H in a magnetic field of 0.8 and in a cavity of radius 4, m = −1, odd in z: a moment bootstrap for the energy, and which identities to add

An electron moves at distance r from a charge 1 fixed at the origin, and at distance ρ from the z axis. A magnetic field of strength 0.8 is parallel to z. In the symmetric gauge, and with spin left out, it adds 0.8²/8 times the squared distance from the axis, and 0.8/2 times the angular momentum about it. A hard wall confines it to r ≤ 4. E is the lowest level with angular momentum −1 about the z axis that is odd in z. In atomic units
  H = −∇²/2 + V, with V = −1/r − 2/5 + 2ρ²/25.
A large variational calculation gives E ≈ 0.49880 (computed). The task is to prove a lower bound without a basis set.

The configurations are 0 ≤ ρ ≤ r ≤ 4. The lowest state is unique and has no nodes beyond those that its symmetry forces, so it is χ times a function of r and ρ, where χ = (x − iy)z. As ∇²χ = 0, ∇²(χf) = χΔf, where Δf = ∇²f + 2∇χ·∇f/χ. Then
  |∇r|² = 1, |∇ρ|² = 1, ∇r·∇ρ = ρ/r, Δr = 6/r, Δρ = 3/ρ.

Let ψ be the lowest state, ⟨X⟩ the mean of X with weight |ψ|², and g = ∇ ln(ψ/χ). For any function f, ⟨f(H − E)⟩ = 0, which after integrating by parts reads
  ⟨f|g|²/2 + f(V − E) − Δf/4⟩ = 0.
For any vector field Y, integrating by parts gives
  ⟨Y·g + div Y/2⟩ = 0,
where div includes the weight |χ|², so that div(h∇v) = ∇h·∇v + hΔv. Here Y and ∇f must stay bounded near the charges, have no jumps, and grow at most like a power, so that no boundary term is left. The bootstrap keeps a few of these identities, forgets that they come from a wave function, and allows any probability distribution of the configuration and of g that satisfies them. The bound is the lowest energy of any allowed distribution. An identity that this distribution already satisfies can't improve it alone. One that it violates may not either, if other distributions tie with it. To prove a bound, add the identities with multipliers, so that f and Y become sums. Completing the square in g gives
  ⟨f(V − E) − Δf/4 + div Y/2 − |Y|²/(2f)⟩ ≤ 0, provided that f ≥ 0.
So if the function in these brackets is nowhere negative with E₀ in place of E, then (E − E₀)⟨f⟩ ≥ 0, and E ≥ E₀. “Proved” means that this was verified rigorously for all configurations by Bernstein subdivision. Proved bounds are rounded down, and the gaps and their percentages come from the bounds and E as printed. Limits are for ε → 0⁺, and a vanishing probability can still add to a mean that is large there. The distributions are rounded, so they meet even the kept identities only to within about 3% of their terms.

Each round scans a list of 16 simple identities for single additions, taking each f with its matching Y. It also looks for groups, by adding all the identities up to some degree and, if they gain, dropping the least useful in turn. It sets aside additions that gain too little, are numerically doubtful, or would bring more than 6 new identities or 17 in all. Of the rest it keeps the one with the largest estimate of ln(old gap/new gap)/(n + 1), even if another has a better bound. Here n is the number of identities added, and the gap is to the computed E. Any other additions shown are picked afterwards, and only if their bounds are worse and don't nearly tie. The tests on the distributions also come afterwards, and play no part in the choice.

Start with (1) and (2):
  (1) f = 1: ⟨|g|²⟩/2 − ⟨1/r⟩ − 2/5 + 2⟨ρ²⟩/25 − E = 0.
  (2) Y = ∇r: ⟨∇r·g⟩ + 3⟨1/r⟩ = 0.
With f = 1 and Y = 0.8∇r, E ≥ −0.37 is proved, which leaves a gap of 0.87 to the computed E.

Round 1. Some of the candidate identities:
  (3) f = r: ⟨r|g|²⟩/2 − 3⟨1/r⟩/2 − 1 − 2⟨r⟩/5 + 2⟨rρ²⟩/25 − E⟨r⟩ = 0.
  (4) Y = r∇r: ⟨r∇r·g⟩ + 7/2 = 0.
  (5) Y = rρ∇ρ: ⟨rρ∇ρ·g⟩ + 2⟨r⟩ + ⟨ρ²/r⟩/2 = 0.
  (6) Y = r²∇r: ⟨r²∇r·g⟩ + 4⟨r⟩ = 0.
Adding identities to those kept so far would give (computed):
  (3) and (4): E ≥ −0.05
  (5): E ≥ 0.15
  (6): E ≥ −0.24
Keep (5). With f = 1 and Y = 0.74∇r + 0.07rρ∇ρ, E ≥ 0.15 is proved, which leaves a gap of 0.35.
The allowed distribution with the lowest energy is about this one (computed), which no wave function has:
  probability 0.77 at r = 2.9, ρ = 0 (along the axis), with g = −0.74∇r
  probability 0.23 at r = 4, ρ = 4 (at the wall, perpendicular to the axis), with g = −0.74∇r − 1.12∇ρ

Round 2. Some of the candidate identities, tested on this distribution with E = 0.15:
  (4) as above.
    Here the left side is −3.36 + 3.50 ≈ 0.14.
  (7) Y = ρ∇ρ: ⟨ρ∇ρ·g⟩ + 2 = 0.
    Here the left side is −1.71 + 2.00 ≈ 0.29.
  (8) f = r²: ⟨r²|g|²⟩/2 − 7/2 − ⟨r⟩ − 2⟨r²⟩/5 + 2⟨r²ρ²⟩/25 − E⟨r²⟩ = 0.
    Here the left side is 8.14 − 3.50 − 3.15 − 4.06 + 4.71 − 1.52 ≈ 0.62.
  (9) Y = ρ²∇r: ⟨ρ²∇r·g⟩ + 4⟨ρ²/r⟩ = 0.
    Here the left side is −6.84 + 3.68 ≈ −3.16.
  (6) as above.
    Here the left side is −11.6 + 12.6 ≈ 1.0.
Adding identities to those kept so far would give (computed):
  (4): E ≥ 0.18
  (7) and (8): E ≥ 0.26
  (9): E ≥ 0.19
  (6): E ≥ 0.18
Keep (7) and (8). Leaving one of them out would give, for example (computed):
  (7) alone: E ≥ 0.20
  (8) alone: no gain (meaning under about 1% of what is left to gain)
With f = 1 − 0.04r² and Y = 0.42∇r + (0.26ρ − 0.05rρ)∇ρ, E ≥ 0.25 is proved, which leaves a gap of 0.25.
The allowed distribution with the lowest energy is about this one (computed), which no wave function has:
  probability 0.33 at r = 4, ρ = 0 (at the wall, along the axis), with g = −1.17∇r
  probability 0.32 at r = 1.8, ρ = 1.8 (perpendicular to the axis), with g = −0.483∇r − 0.352∇ρ
  probability 0.21 at r = 4, ρ = 4 (at the wall, perpendicular to the axis), with g = −1.17∇r − 0.667∇ρ
  probability 0.14 at r = 2.7, ρ = 0 (along the axis), with g = −0.593∇r

Round 3. Some of the candidate identities, tested on this distribution with E = 0.25:
  (3) as above.
    Here the left side is 2.59 − 0.55 − 1.00 − 1.25 + 1.22 − 0.78 ≈ 0.23.
  (4) as above.
    Here the left side is −3.79 + 3.50 ≈ −0.29.
  (6) as above.
    Here the left side is −13.8 + 12.5 ≈ −1.3.
  (10) Y = r²ρ∇ρ: ⟨r²ρ∇ρ·g⟩ + 2⟨r²⟩ + ⟨ρ²⟩ = 0.
    Here the left side is −26.2 + 21.4 + 4.4 ≈ −0.4.
  (11) f = r³: ⟨r³|g|²⟩/2 − 6⟨r⟩ − ⟨r²⟩ − 2⟨r³⟩/5 + 2⟨r³ρ²⟩/25 − E⟨r³⟩ = 0.
    Here the left side is 38.3 − 18.7 − 10.7 − 15.7 + 17.7 − 9.8 ≈ 1.1.
  (12) Y = r³∇r: ⟨r³∇r·g⟩ + 9⟨r²⟩/2 = 0.
    Here the left side is −52.6 + 48.1 ≈ −4.5.
  (9) as above.
    Here the left side is −7.04 + 5.66 ≈ −1.38.
Adding identities to those kept so far would give (computed):
  (3) and (4): E ≥ 0.274
  (6): E ≥ 0.278
  (3), (6), (10), (11) and (12): E ≥ 0.359
  (4): E ≥ 0.274
  (9): no gain
Keep (3), (6), (10), (11) and (12). Leaving one of them out would give, for example (computed):
  (3), (6), (10) and (11) alone: E ≥ 0.319
With f = 1 − 0.6r + 0.333r² − 0.06r³ and Y = (0.226 + 0.12r² − 0.03r³)∇r + (−0.06ρ + 0.1695rρ − 0.04r²ρ)∇ρ, E ≥ 0.354 is proved, which leaves a gap of 0.14.
One more round was tried, but did not end in a better proved bound.

With 10 identities, the gap is 17% of the first one.